Ground state of a quantum graph with one independent loop and five Dirichlet ends

The wires are BC, BD, EH, FG, FH, EO, HO of length 1; AB, CE, DF, BO, CO, DO of length 3. On each, the Hamiltonian is −d²/dx². At an end marked O, ψ = 0. At the vertices A to H, ψ is continuous and its outgoing slopes add up to zero. Bound the lowest level λ₁.

Bounds are rounded outwards (lower ones down, upper ones up), and the tabulated energies are rounded up. Gaps come from the printed bounds.

The total length is 25, and cutting AB or FG would isolate a part from O, so rearrangement onto an interval with one free end gives λ₁ ≥ π²/2500 ≥ 0.00394.

The torsion function w solves −w″ = 1. Its vertex values, named after the vertices, obey Σ(own − neighbour's)/ℓ = Σℓ/2, summed over a vertex's wires, of lengths ℓ:

2A − 2B = 9
−A + 8B − 3C − 3D = 12
−6B + 10C − 2E = 21
−6B + 10D − 2F = 21
−2C + 14E − 6H = 15
−2D + 14F − 6G − 6H = 15
−2F + 2G = 1
−2E − 2F + 6H = 3

So (A, B, C, D, E, F, G, H) = (3681, 2601, 2280, 2469, 1077, 2022, 2142, 1153)/240.

wire | ℓ | w, with x from the first end | maximum | ∫w | ∫w²
AB | 3 | 1227/80 − x²/2 | 15.338 at A | 41.513 | 579.83
BC | 1 | 867/80 − 67x/80 − x²/2 | 10.84 at B | 10.252 | 105.26
BD | 1 | 867/80 − x/20 − x²/2 | 10.84 at B | 511/48 | 113.36
CE | 3 | 19/2 − 41x/240 − x²/2 | 19/2 at C | 23.231 | 186.52
DF | 3 | 823/80 + 211x/240 − x²/2 | 10.67 at x = 211/240 | 30.319 | 307.61
EH | 1 | 359/80 + 49x/60 − x²/2 | 4.821 at x = 49/60 | 227/48 | 22.37
FG | 1 | 337/40 + x − x²/2 | 357/40 at G | 8.758 | 76.73
FH | 1 | 337/40 − 749x/240 − x²/2 | 337/40 at F | 6.698 | 45.96
BO | 3 | 867/80 − 169x/80 − x²/2 | 10.84 at B | 18.506 | 143.86
CO | 3 | 19/2 − 5x/3 − x²/2 | 19/2 at C | 33/2 | 113.65
DO | 3 | 823/80 − 463x/240 − x²/2 | 10.29 at D | 17.681 | 131.00
EO | 1 | 359/80 − 319x/80 − x²/2 | 4.488 at E | 2.327 | 7.09
HO | 1 | 1153/240 − 1033x/240 − x²/2 | 4.804 at H | 2.485 | 8.10

For a positive function, the least value of −w″/w is a lower bound (Barta), so λ₁ ≥ 1/max w ≥ 0.06519. As a trial state, w gives λ₁ ≤ ∫w/∫w² ≈ 193.6/1841, at most 0.1052.

Grounding one more vertex (ψ = 0 there) gives a lowest level of at most λ₂. The new torsion function peaks at 8.789 for A, 6.024 for B, 9.638 for C, 9.253 for D, 14.22 for E, 13.56 for F, 186/13 for G and 14.25 for H. With B grounded it has A = 9/2, C = 679/254, D = 407/127, E = 364/127, F = 1403/254, G = 765/127, H = 1256/381 and peaks at G, so Barta gives λ₂ ≥ 0.166.

With more digits, the energy of w is 193.65/1841.3 ≈ 0.10517, and its variance is 25/1841.3 − 0.10517² ≈ 0.00252. Temple's bound is 0.10517 − 0.00252/(0.166 − 0.10517), so λ₁ ≥ 0.0637, no better than Barta's 0.06519. Each further step solves −v″ = w and replaces w by v. The table gives its energy and variance, and Temple's bound both with λ₂ ≥ 0.166 and with λ₂ ≥ 0.244, which an exact count of levels proves.

step | upper | variance | lower, with 0.166 | with 0.244 | smaller gap/upper | time so far
1 | 0.1052 | 0.00252 | 0.0637 | 0.0870 | 17% | <1 ms
2 | 0.101214 | 9.1×10⁻⁵ | 0.09980 | 0.10057 | 0.64% | 2 ms
3 | 0.1007661 | 1.25×10⁻⁵ | 0.100574 | 0.100678 | 0.087% | 4 ms
4 | 0.100698 | 2.0×10⁻⁶ | 0.100667 | 0.100684 | 0.014% | 7 ms